An electron in a layer with a Coulomb-like wall potential and an electric field: local-energy bounds

In effective atomic units, H = −½ d²/dz² + 1/z − ½z acts in the 1D continuum region 0 < z < 2, with ψ = 0 on both walls. The electric force is 0.5, towards the right wall. Bound E, the lowest level, from both sides.

Bounds, including intermediate ones, are rounded outwards (lower ones down, upper ones up). Gaps and shortfalls come from the printed numbers.

Since 1/z − ½z ≥ −0.5, and the lowest level without it is at least 1.233, E ≥ 0.7330.

Put z = 2x and write ψ = f(x). On 0 < x < 1,
  Hf = [−x f″ + (4 − 8x²)f]/(8x).
The boundary conditions are f(0) = 0 and f(1) = 0. If f > 0 inside, E lies between the extremes of the local energy e = Hf/f (Barta). For e to stay finite, f needs f″(0) = 4f′(0) and f″(1) = 0.

For f = a₀ + a₁x + a₂x² + a₃x³ + a₄x⁴ that means a₀ = 0, 2a₁ − a₂ = 0, a₀ + a₁ + a₂ + a₃ + a₄ = 0 and a₂ + 3a₃ + 6a₄ = 0, so f = 3x + 6x² − 16x³ + 7x⁴ = x(1 − x)(3 + 9x − 7x²). Then e = (30 − 13x − 18x² + 14x³)/(6 + 18x − 14x²), which is least near x = 0.93 and greatest at x = 0, so 1.27 ≤ E ≤ 5.

Degree 5 allows:
  f = x(1 − x)(1 + 3x + 3x² − 4x³) = x + 2x² − 7x⁴ + 4x⁵,
  f′ = 1 + 4x − 28x³ + 20x⁴,
  f″ = 4 − 84x² + 80x³,
  8x·Hf = 8x² + 76x³ − 124x⁴ + 16x⁵ + 56x⁶ − 32x⁷,
  e = (2 + 21x − 10x² − 6x³ + 8x⁴)/(2 + 6x + 6x² − 8x³).
Expand both polynomials in x^j(1 − x)^(4 − j):
j | numerator | denominator | ratio
0 | 2 | 2 | 1.00
1 | 29 | 14 | 2.07
2 | 65 | 36 | 1.81
3 | 45 | 30 | 1.50
4 | 15 | 6 | 2.50
The denominators are positive, so f has no other zero and e is a weighted mean of the ratios. Rows 0 and 4 prove 1.00 ≤ E ≤ 2.50.

Degree 7 does better:
  f = x(1 − x)(4 + 12x + 8x² − 5x³ − 16x⁴ + 8x⁵) = 4x + 8x² − 4x³ − 13x⁴ − 11x⁵ + 24x⁶ − 8x⁷,
  f′ = 4 + 16x − 12x² − 52x³ − 55x⁴ + 144x⁵ − 56x⁶,
  f″ = 16 − 24x − 156x² − 220x³ + 720x⁴ − 336x⁵,
  8x·Hf = 56x² + 108x³ + 104x⁴ − 732x⁵ + 536x⁶ + 56x⁷ − 192x⁸ + 64x⁹,
  e = (14 + 41x + 67x² − 116x³ + 18x⁴ + 32x⁵ − 16x⁶)/(8 + 24x + 16x² − 10x³ − 32x⁴ + 16x⁵).
Expand both polynomials in x^j(1 − x)^(6 − j):
j | numerator | denominator | ratio
0 | 14 | 8 | 1.750
1 | 125 | 72 | 1.736
2 | 482 | 256 | 1.883
3 | 842 | 454 | 1.855
4 | 692 | 394 | 1.756
5 | 277 | 154 | 1.799
6 | 40 | 22 | 1.818
Rows 1 and 2 prove 1.736 ≤ E ≤ 1.883. Subdivision sharpens that to 1.749 ≤ E ≤ 1.825, with e least near x = 0.01.

The next level is Δ ≈ 4.12 higher. Polynomials fitted to flatten e about a numerical solution's energy, checked exactly, give:
degree | lower | upper | gap/Δ | seconds
6 | 1.64 | 2.02 | 0.092 | 0.008
8 | 1.804 | 1.816 | 0.0029 | 0.01
10 | 1.80970 | 1.80983 | 3.2e-5 | 0.02
12 | 1.8097632 | 1.8097655 | 5.6e-7 | 0.02

At E ≈ 1.810 the eigenfunction's series begins x + 2x² − 1.08x³ − 3.44x⁴ − 0.706x⁵, and f/4 begins x + 2x² − x³ − 3.25x⁴ − 2.75x⁵. The printed f of degree 7 has ⟨z⟩ ≈ 1.121, against 1.122 for the eigenfunction (both uncertified). Its bounds are 0.018 Δ apart, while its mean energy is only 3.8e-6 Δ above E (from unrounded values). The comparison bound falls short of the best upper bound by 0.26 Δ (potential's minimum).

The lowest level of H + gz is concave in g, with slope ⟨z⟩. Local-energy bounds put it above 1.92169 at g = 0.1, above 1.69727 at g = −0.1 and below 1.80977 at g = 0. The two chords give 1.1192 ≤ ⟨z⟩ ≤ 1.1250.